Which solvable potential comes closest to a Coulomb potential with a Gaussian core in two dimensions?

In the continuum in two dimensions, H = −½∇² + V(r) in atomic units, with V(r) = −1/r + 0.5e^(−r²). With n radial nodes, bound the levels (n = 0, m = 0), (n = 0, |m| = 1), (n = 1, |m| = 1) and (n = 2, m = 0) by pointwise comparison with solvable potentials. Errors, in brackets, are relative to the binding energy.

Bounds are rounded outwards (lower ones down, upper ones up). Errors and the gap come from the printed numbers.

Let U be V plus the centrifugal term. If U − W ≥ c everywhere, min–max puts each level above c plus W's level, and U − W ≤ c puts it below. Each c is proved in interval arithmetic, for rounded parameters. Only some of the forms tried are listed. On each side the last is the best, leaving aside any that barely improves on a simpler one. Errors are measured from the middle of the node count's interval.

For n = 0, m = 0, U = −1/r + 0.5e^(−r²) − 0.125/r², and a validated node count gives −1.6269 < E < −1.6268.
- The Coulomb form, W = ½[s(s − 1)/r² − b/r], has the level ½[−b²/(2n + 2s)²]. With s = 0.5 and b = 2: W = −0.125/r² − 1/r and U − W ≥ 0, tightest at r = ∞. Adding ½[−(2/1)²] ≈ −2.000 gives E ≥ −2.00 (23%).
- The Eckart form, W = ½[s(s − 1)α²/sinh²(αr) − bα coth(αr)], has the level ½[−b²/(2n + 2s)² − α²(n + s)²] if b > 2α(n + s)². With α = 1.1, s = 0.5 and b = 2.01: W = −0.15125/sinh²(1.1r) − 1.1055 coth(1.1r) and U − W ≥ 0.5227, tightest at r ≈ 1.1. Adding ½[−(2.01/1)² − 0.55²] ≈ −2.1713 gives E ≥ −1.649 (1.4%).
- From below, the search found no gain from moving s away from 0.5 in the Coulomb form.
- Coulomb, with s = 0.5 and b = 1.97: W = −0.125/r² − 0.985/r and U − W ≤ 0.4098, tightest at r ≈ 0.25. Adding ½[−(1.97/1)²] ≈ −1.9405 gives E ≤ −1.530 (6.0%).
- Eckart, with α = 0.44, s = 0.5 and b = 1.98: W = −0.0242/sinh²(0.44r) − 0.4356 coth(0.44r) and U − W ≤ 0.4377, tightest at r ≈ 0.24 and ∞. Adding ½[−(1.98/1)² − 0.22²] ≈ −1.9844 gives E ≤ −1.546 (5.0%).
- From above, the search found no gain from moving s away from 0.5 in the Coulomb form.
The gap is 6.3%. This is how far the two best curves lie from U:
r | 0.056 | 0.18 | 0.44 | 0.91 | 1.6
probability inside r | 2% | 15% | 50% | 85% | 98%
Eckart, below | 0.037 | 0.012 | 0.028 | 0.006 | 0.034
Eckart, above | 0.122 | 0.006 | 0.028 | 0.181 | 0.314

For n = 0, |m| = 1, U = −1/r + 0.5e^(−r²) + 0.375/r², and a validated node count gives −0.20041 < E < −0.20040.
- Coulomb, with s = 1.5 and b = 2: W = 0.375/r² − 1/r and U − W ≥ 0, tightest at r = ∞. Adding ½[−(2/3)²] ≈ −0.2222 gives E ≥ −0.223 (11%).
- Kratzer, with s = 1.49 and b = 1.88: W = 0.36505/r² − 0.94/r and U − W ≥ −0.0218, tightest at r ≈ 2.4. Adding ½[−(1.88/2.98)²] ≈ −0.1990 gives E ≥ −0.221 (10%).
- The Pöschl–Teller form, W = ½[α²s(s − 1)/sinh²(αr) − α²b(b + 1) sech²(αr)], has the level ½[−α²(b − s − 2n)²] if b > s + 2n. With α = 0.39, s = 1.19 and b = 2.03: W = 0.017194905/sinh²(0.39r) − 0.467775945 sech²(0.39r) and U − W ≥ −0.15448, tightest at r ≈ 1.6 and 4.1. Adding ½[−(0.39·0.84)²] ≈ −0.05366 gives E ≥ −0.2082 (3.9%).
- Coulomb, with s = 1.5 and b = 1.57: W = 0.375/r² − 0.785/r and U − W ≤ 0, tightest at r ≈ 0.71 and ∞. Adding ½[−(1.57/3)²] ≈ −0.1369 gives E ≤ −0.136 (32%).
- Pöschl–Teller, with α = 0.27, s = 1.5 and b = 3.55: W = 0.0273375/sinh²(0.27r) − 0.588758625 sech²(0.27r) and U − W ≤ 0.0001, tightest at r ≈ 2.9 and ∞. Adding ½[−(0.27·2.05)²] ≈ −0.1532 gives E ≤ −0.153 (24%).
- Kratzer, with s = 1.81 and b = 2.37: W = 0.73305/r² − 1.185/r and U − W ≤ 0.024, tightest at r ≈ 1.2 and 3.9. Adding ½[−(2.37/3.62)²] ≈ −0.2143 gives E ≤ −0.190 (5.2%).

For n = 1, |m| = 1, U = −1/r + 0.5e^(−r²) + 0.375/r², and a validated node count gives −0.07519 < E < −0.07518.
- Pöschl–Teller, with α = 0.23, s = 1.07 and b = 3.58: W = 0.001981105/sinh²(0.23r) − 0.43368478 sech²(0.23r) and U − W ≥ −0.07991, tightest at r ≈ 1.3 and 9.2. Adding ½[−(0.23·0.51)²] ≈ −0.00688 gives E ≥ −0.0868 (15%).
- Coulomb, with s = 1.5 and b = 2: W = 0.375/r² − 1/r and U − W ≥ 0, tightest at r = ∞. Adding ½[−(2/5)²] ≈ −0.08000 gives E ≥ −0.0800 (6.4%).
- Pöschl–Teller, with α = 0.068, s = 1.5 and b = 7.6: W = 0.001734/sinh²(0.068r) − 0.15111232 sech²(0.068r) and U − W ≤ 0.00008, tightest at r ≈ 11 and ∞. Adding ½[−(0.068·4.1)²] ≈ −0.03886 gives E ≤ −0.0387 (49%).
- Coulomb, with s = 1.5 and b = 1.57: W = 0.375/r² − 0.785/r and U − W ≤ 0, tightest at r ≈ 0.71 and ∞. Adding ½[−(1.57/5)²] ≈ −0.049298 gives E ≤ −0.0492 (35%).
- Kratzer, with s = 1.72 and b = 2.12: W = 0.6192/r² − 1.06/r and U − W ≤ 0.00369, tightest at r ≈ 8.2. Adding ½[−(2.12/5.44)²] ≈ −0.07594 gives E ≤ −0.0722 (4.0%).

For n = 2, m = 0, U = −1/r + 0.5e^(−r²) − 0.125/r², and a validated node count gives −0.07700 < E < −0.07699.
- Coulomb, with s = 0.5 and b = 2: W = −0.125/r² − 1/r and U − W ≥ 0, tightest at r = ∞. Adding ½[−(2/5)²] ≈ −0.08000 gives E ≥ −0.0800 (3.9%).
- Coulomb, with s = 0.5 and b = 1.57: W = −0.125/r² − 0.785/r and U − W ≤ 0, tightest at r ≈ 0.71 and ∞. Adding ½[−(1.57/5)²] ≈ −0.049298 gives E ≤ −0.0492 (36%).
- Kratzer, with s = 1.14 and b = 2.04: W = 0.0798/r² − 1.02/r and U − W ≤ 0.00049, tightest at r ≈ 1.0 and 21. Adding ½[−(2.04/6.28)²] ≈ −0.05276 gives E ≤ −0.0522 (32%).

By these comparisons, the step from (n = 0, |m| = 1) up to (n = 2, m = 0) is between 0.110 and 0.156, which proves their order.